Ground state of 13 particles with the Coulomb repulsion 1/r in a 2D Mexican-hat trap

13 identical classical particles move in 2 dimensions, each with the energy U = ρ⁴/4 − ρ²/2 at distance ρ from the centre. Each of the 78 pairs adds v = 1/r, with r the straight-line distance. Enclose the lowest energy E₀ over all configurations.

Bounds, including the cost of any other n, are rounded outwards (lower ones down, upper ones up). Gaps come from the printed bounds.

The tangent in r² at r = 2.2 gives v ≥ 0.68181 − 0.046958r² (rounded outwards). As Σ_pairs r² ≤ 13 Σρ², each particle is left with U − 0.610454ρ² ≥ −1.2332, and E₀ ≥ 37.1. A regular 13-gon at ρ = 1.57 has the distances 0.751, 1.459, 2.082, 2.584, 2.936, 3.117. Unrounded, they give v = 1.3308, 0.68529, 0.48026, 0.38697, 0.34061, 0.32081, with U = 0.286483, so E₀ ≤ 49.806.

The best of 600 numerical descents (one mirror line), with its particles grouped by ρ, and with distances and energies from the unrounded positions:
particles | ρ | azimuths φ (°) | nearest r | ΣU | Σv within
2 | 0.688 | 106 285 | 0.99 | −0.3614 | 0.7267
11 | 1.58 to 1.66 | 0 31 63 97 132 164 196 227 260 295 328 | 0.85 to 0.94 | 4.2727 | 30.1880
Pairs between rows add 14.2182. The total, verified and rounded up, gives E₀ ≤ 49.0442.

Let K(x, x′) = Σ_m K_m(ρ, ρ′) cos m(φ − φ′). If each K_m is a positive semidefinite form in a few functions of ρ, then Σ_ij K, with i = j included, is a sum of squares. Subtracting it and sharing the one-body terms among the pairs gives E₀ ≥ 78 min [v − 2K(x, x′) + W(x) + W(x′)] with W = [U − K(x, x)]/12. With functions adapted to the trial configuration above, a semidefinite program picks K at sampled positions, and the minimum is then bounded rigorously on small cells, and far out by the growth of U. Its dual, the relaxed optimum, is a pair distribution that no configuration need have. The table gives its (uncertified) particle count and mean ρ in zones cut midway between the rows above. Gaps are relative to 13a|v′(a)| = 14.9, with a = 0.873 the median nearest distance.
functions for m = 0, 1, … | relaxed optimum | lower bound | gap | seconds
3 1 1 1 | 0.08 at 0.67, 12.92 at 1.53 | 44.73 | 29% | 4.3
4 2 2 1 1 | 0.53 at 0.54, 12.47 at 1.56 | 46.64 | 16% | 7.4
5 3 3 2 2 1 1 1 1 | 1.81 at 0.79, 11.19 at 1.6 | 48.684 | 2.4% | 8.3
6 5 4 4 3 3 3 2 2 1 1 1 1 | 1.99 at 0.71, 11.01 at 1.61 | 49.0208 | 0.16% | 8.5
8 7 6 6 5 5 4 4 4 3 3 2 2 2 1 1 1 1 | 2 at 0.69, 11 at 1.61 | 49.0383 | 0.040% | 16

A harmonic costs nothing on a thin ring where its own sum vanishes. On the trial's largest row, the unrounded angles give Σ_ij cos m(φ − φ′) = 0.0001, 0.08, 0.0002, 0.01, 0.002, 0.001, 0.05, 0.001, 1.59, 0.01, 115.86, 0.01, 3.64, 0.004 for m = 1 to 14. Most of the best kernel's gap of 0.0059 is lost in passing from sampled positions to whole cells.

The number n of particles with ρ < 1.125 is 2 in the trial and 2 in the best kernel's relaxed optimum. Once n is fixed, pairs with two, one or no particles there can have separate minima. For n = 2 a new kernel gives 1 × 0.6231458 + 22 × 0.6288487 + 55 × 0.6287431 ≥ 49.0386. One more kernel is made for n = 0 to 1 together and one for n = 3 to 13 together (57 s in all), and each n takes the best bound from any kernel, the earlier ones included:
n | E, at least
0 | 49.3239
1 | 49.1493
2 | 49.0386
3 | 49.1419
4 | 49.2992
5 to 13 | 49.4627
Every ground state thus has n = 2, and any other n costs at least 0.097 more. In all, 49.0386 ≤ E₀ ≤ 49.0442, a gap of 0.038% against the tangent's 80%.